7 repelling beads joined by 6 springs into a star with arms of 1, 2 and 3 springs

Classical beads a to g move in three dimensions. Each of the springs ab, bc, cd, ce, ef, fg has the energy r²/2, and each of the 21 pairs of beads adds 1/r², r being their distance. Springs can cross. Enclose the lowest energy E₀.

Bounds are rounded outwards (lower ones down, upper ones up), the best c down, and energies in other dimensions up. Gaps come from the printed bounds.

For any w > 0, 1/r² ≥ m(w) − wr²/2 with m = √(2w), and equality at w = 2/r⁴. Giving each pair a weight w leaves Σ m(w) plus a quadratic form in the positions, with the matrix Ω = L − L(w), where L is the springs' graph Laplacian and L(w) that of the weights. So Ω ⪰ 0 proves E₀ ≥ Σ m(w).

Equal weights. The degrees are 1, 2, 3, 1, 2, 2, 1, and det(λ − L) = λ(λ⁶ − 12λ⁵ + 54λ⁴ − 114λ³ + 115λ² − 50λ + 7). Its lowest nonzero root, 0.2603, must cover the eigenvalue 7w of L(w), so w = 0.03718 (rounded down) and E₀ ≥ 5.72.

Paths. There are 6, 6, 5, 3, 1 pairs at graph distances D = 1, 2, 3, 4, 5. Try w = c/D⁴. By Cauchy–Schwarz a pair's r² is at most D times the sum of r² along a shortest path, so it loads each spring there by c/D³, shared equally among such paths. The loads, divided by c, are
ce: 1 + 3/8 + 4/27 + 3/64 + 1/125 = 1.578
bc: 1 + 3/8 + 3/27 + 2/64 + 1/125 = 1.5254
ef: 1 + 2/8 + 3/27 + 3/64 + 1/125 = 1.416
cd: 1 + 2/8 + 2/27 + 1/64 = 1.3397
ab: 1 + 1/8 + 2/27 + 1/64 + 1/125 = 1.2227
fg: 1 + 1/8 + 1/27 + 2/64 + 1/125 = 1.2013
Loads up to 1 keep Ω ⪰ 0, so c ≈ 0.6337. The unrounded c gives m ≈ 1.1258, 0.2814, 0.1251, 0.0704, 0.0450 and E₀ ≥ 9.32. Testing Ω directly allows c = 0.708, for 9.85.

Free weights. E is convex in the Gram matrix of the beads, so its minimum in 6 dimensions is easy to find, and its unrounded distances give the best w, here rounded down.
pairs | D | r | w | m
ab | 1 | 1.251 | 0.817 | 1.27828
bc | 1 | 1.355 | 0.594 | 1.08995
cd | 1 | 1.297 | 0.706 | 1.18828
ce | 1 | 1.368 | 0.571 | 1.06864
ef | 1 | 1.305 | 0.689 | 1.17388
fg | 1 | 1.242 | 0.839 | 1.29538
ac | 2 | 2.605 | 0.0434 | 0.29462
bd | 2 | 2.220 | 0.0823 | 0.40571
be | 2 | 2.462 | 0.0543 | 0.32955
cf | 2 | 2.672 | 0.0392 | 0.28000
de | 2 | 2.271 | 0.0752 | 0.38781
eg | 2 | 2.547 | 0.0475 | 0.30822
ad | 3 | 3.327 | 0.0163 | 0.18055
ae | 3 | 3.645 | 0.0113 | 0.15033
bf | 3 | 3.696 | 0.0107 | 0.14629
cg | 3 | 3.915 | 0.00851 | 0.13046
df | 3 | 3.445 | 0.0142 | 0.16852
af | 4 | 4.808 | 0.00374 | 0.08649
bg | 4 | 4.907 | 0.00345 | 0.08307
dg | 4 | 4.626 | 0.00436 | 0.09338
ag | 5 | 5.973 | 0.00157 | 0.05604
Ω has the diagonal 0.107, 0.438, 1.038, 0.102, 0.552, 0.404, 0.096, and exact elimination finds only the positive pivots 0.107, 0.124, 0.136, 0.001, 0.08, 0.003. So E₀ ≥ 10.1954. Weights of 14 digits (<0.01 s) give 10.198933, and with the best of 150 descents in 3D,
10.198933 ≤ E₀ ≤ 10.198934.

Relative to the upper bound, the gap is 44% with equal weights, 8.6% with paths, 3.4% with the best c and under 0.0001% with free weights. The relaxed optimum spans 2 dimensions (numerically), with Σx² = 26.3, 4.60 along its principal axes. In a ground state the form ½ Σ Ω_ij x_i·x_j of the 14-digit weights can't exceed their gap, 1×10⁻⁶. Past its lowest 3, the eigenvalues of that Ω exceed 0.13, so the squared distances from a plane sum to at most 2×10⁻⁵. In 1D the best found is 14.296.